Ten spin-polarized fermions on Haldane's sphere at 2l = 18 with Gaussian repulsion

N = 10 spin-polarized fermions share the 19 orbitals of one Landau level on a sphere, a finite shell with l = 9. That is the value 2l = 2 N − 2 of the composite-fermion liquid ν = 1/2 state. With n_m the number of pairs of angular momentum 2l − m (m odd), and Haldane's pseudopotentials V_m as coefficients,
H = 0.708 n₁ + 0.516 n₃ + 0.388 n₅ + 0.302 n₇ + 0.243 n₉ + 0.203 n₁₁ + 0.177 n₁₃ + 0.16 n₁₅ + 0.152 n₁₇.
These are the rounded values for exp(−r²/18) in the n = 0 Landau level, with r the chord in magnetic lengths ℓ and radius √9. There is no neutralizing background. Bound the ground-state energy E.

Bounds are rounded outwards (lower ones down, upper ones up), and the certificate's constant down. Gaps come from the printed numbers.

The 9 numbers n_m ≥ 0 sum to 45. Spread evenly over the pair states they give 18.259, the mean energy of all 92,378 states. The occupations 0111100000011111100 of the L_z orbitals give E ≤ 17.434. An unrestricted determinant (0.4 s) gives E ≤ 17.376. The best vector in 2,934 occupation states (0.4 s) gives E ≤ 17.161. Gaps to the best upper bound are given as shares of the 1.098 gained below that mean.

Minimizing ⟨H⟩ over mean n_m, under conditions that every state obeys, bounds E from below. The rank-k density multipole has the square G_k = 10 + 2 Σ R_k(m) n_m ≥ 0, where the 6j symbol in R_k(m) = 19(−1)^m{9 9 18−m; 9 9 k} makes it a polynomial in x = (18 − m)(19 − m)/180 − 1: R₁ = x, R₂ = (180 x² + x − 60)/119. The nine holes form h_m = n_m − (1/19) w_m ≥ 0 pairs in a channel of w_m states, so n₁ ≥ 35/19, n₃ ≥ 31/19, n₅ ≥ 27/19 and so on.
With G₁ alone, the minimum 15.757 has n₅ = 25.2 and n₇ = 19.8, where R₁ ≈ 0.011, −0.267 and G₁ = 0. Dually, with rounded multipliers, every V_m ≥ 0.3845 + 0.3096 R₁, and Σ R_k n_m ≥ −5, so E ≥ 45·0.3845 − 5·0.3096 ≥ 15.754.
With G₁ and G₂ alone, the minimum 16.935 has n₃ ≈ 14.88, n₅ = 575/29 and n₁₇ = 175/17, where R₂ ≈ −0.333, −0.504, 0.967 and G₁ = G₂ = 0. Dually, again with rounded multipliers, every V_m ≥ 0.4246 + 0.3546 R₁ + 0.0806 R₂, so E ≥ 45·0.4246 − 5·0.4352 ≥ 16.931.
With G₁, …, G₃ alone, the minimum 17.059 has n₁ = 7/22, n₃ ≈ 24.36, n₉ = 3.5 and n₁₁ = 387/23, where R₃ ≈ −0.177, −0.424, 0.445, 0.228 and G₁ = G₂ = G₃ = 0.
With G₁, …, G₄ alone, the minimum 17.063 has n₁ ≈ 2.04, n₃ ≈ 17.54, n₅ ≈ 7.86, n₁₁ ≈ 16.45 and n₁₅ ≈ 1.11, where R₄ ≈ −0.422, −0.029, 0.383, −0.432, 0.415 and G₁ = G₂ = G₃ = G₄ = 0.
Each row gives the bound, and the multipole that its minimum violates most, both from unrounded n_m.
conditions | E ≥ | gap | worst multipole | time
G_k, k ≤ 1 | 15.757 | 128% | G₂ = −31 | <1 ms
G_k, k ≤ 2 | 16.935 | 21% | G₃ = −23 | <1 ms
G_k, k ≤ 3 | 17.059 | 9.3% | G₉ = −11 | <1 ms
G_k, k ≤ 4 | 17.063 | 8.9% | G₁₀ = −5.9 | 1 ms
G_k, k ≤ 5 | 17.063 | 8.9% | G₁₀ = −5.9 | 1 ms
G_k, k ≤ 6 | 17.063 | 8.9% | G₁₀ = −5.9 | 2 ms
G_k, k ≤ 8 | 17.064 | 8.8% | G₁₀ = −5.9 | 2 ms
G_k, k ≤ 10 | 17.067 | 8.6% | G₁₁ = −3.5 | 3 ms
G_k, k ≤ 12 | 17.067 | 8.6% | all ≥ 0 | 3 ms
all G_k, holes | 17.068 | 8.5% | all ≥ 0 | 7 ms
Onsager's choice, subtracting the potential's own multipole expansion, gives 17.053 (gap 9.8%).

A rounded certificate for the full linear program subtracts
0.1824 G₁ + 0.0474 G₂ + 0.0062 G₃ + 0.0004 G₉ + 0.0006 G₁₀ + 0.0001 G₁₁ + 0.0008 h₇ + 0.0007 h₁₇
from H, leaving the constant −2.36993 and pair energies ≥ 0.43188. So E ≥ 45·0.43188 − 2.36993 ≥ 17.064. The best trial state's excess of 0.097 over that sits, by unrounded values, in G₂ (36%), G₃ (26%), G₁ (25%) and h₇ (4%), with the other 9% in smaller terms. The unrounded certificate, which isn't printed, proves the stronger 17.068.

For cubic O, O†O + OO† has no three-body part, so it constrains the n_m too. Its positivity for O = a†a†a† (T1: 23 blocks up to 3×3, 50 ms) gives 17.097 (gap 5.8%). Adding O = a†a†a (T2: 27 blocks up to 9×9, 0.1 s) gives 17.121 (gap 3.6%). In all, 17.121 ≤ E ≤ 17.161, with the lower bound from the run with T2, whose own certificate isn't printed.

The mean n_m at each optimum, and the structure factor from all the unrounded n_m (uncertified):
m | x | spread evenly | linear program | + T1, T2 | best trial
1 | 0.70 | 9.21 | 2.24 | 4.63 | 4.97
3 | 0.33 | 8.16 | 17.45 | 11.85 | 11.13
5 | 0.01 | 7.11 | 6.27 | 7.18 | 7.75
7 | −0.27 | 6.05 | 1.21 | 5.86 | 5.99
9 | −0.50 | 5.00 | 5.46 | 5.53 | 5.15
11 | −0.69 | 3.95 | 7.01 | 4.41 | 4.23
13 | −0.83 | 2.89 | 4.46 | 2.99 | 3.08
15 | −0.93 | 1.84 | 0.76 | 1.80 | 1.90
17 | −0.99 | 0.79 | 0.16 | 0.74 | 0.79
G_k/10 for k = 1, …, 12, linear program: 0, 0, 0, 0.28, 2.55, 1.43, 0.55, 0.37, 0, 0, 0, 0.41.
+ T1, T2: 0.00, 0.04, 0.41, 0.78, 1.22, 1.09, 0.69, 0.43, 0.32, 0.30, 0.37, 0.45.
Best trial: 0.01, 0.07, 0.40, 0.85, 1.13, 0.96, 0.69, 0.49, 0.38, 0.35, 0.37, 0.42.

Adding ⟨H⟩ ≤ 17.162 (just above the upper bound) and extremizing each quantity proves that every ground state has 4.00 ≤ ⟨n₁⟩ ≤ 6.89, 5.78 ≤ ⟨n₃⟩ ≤ 13.79, 3.47 ≤ ⟨G₅⟩ ≤ 18.48 and G₁ ≤ 0.251. As L(L + 1) = 90 G₁, its angular momentum is L ≤ 4, out of a possible 45.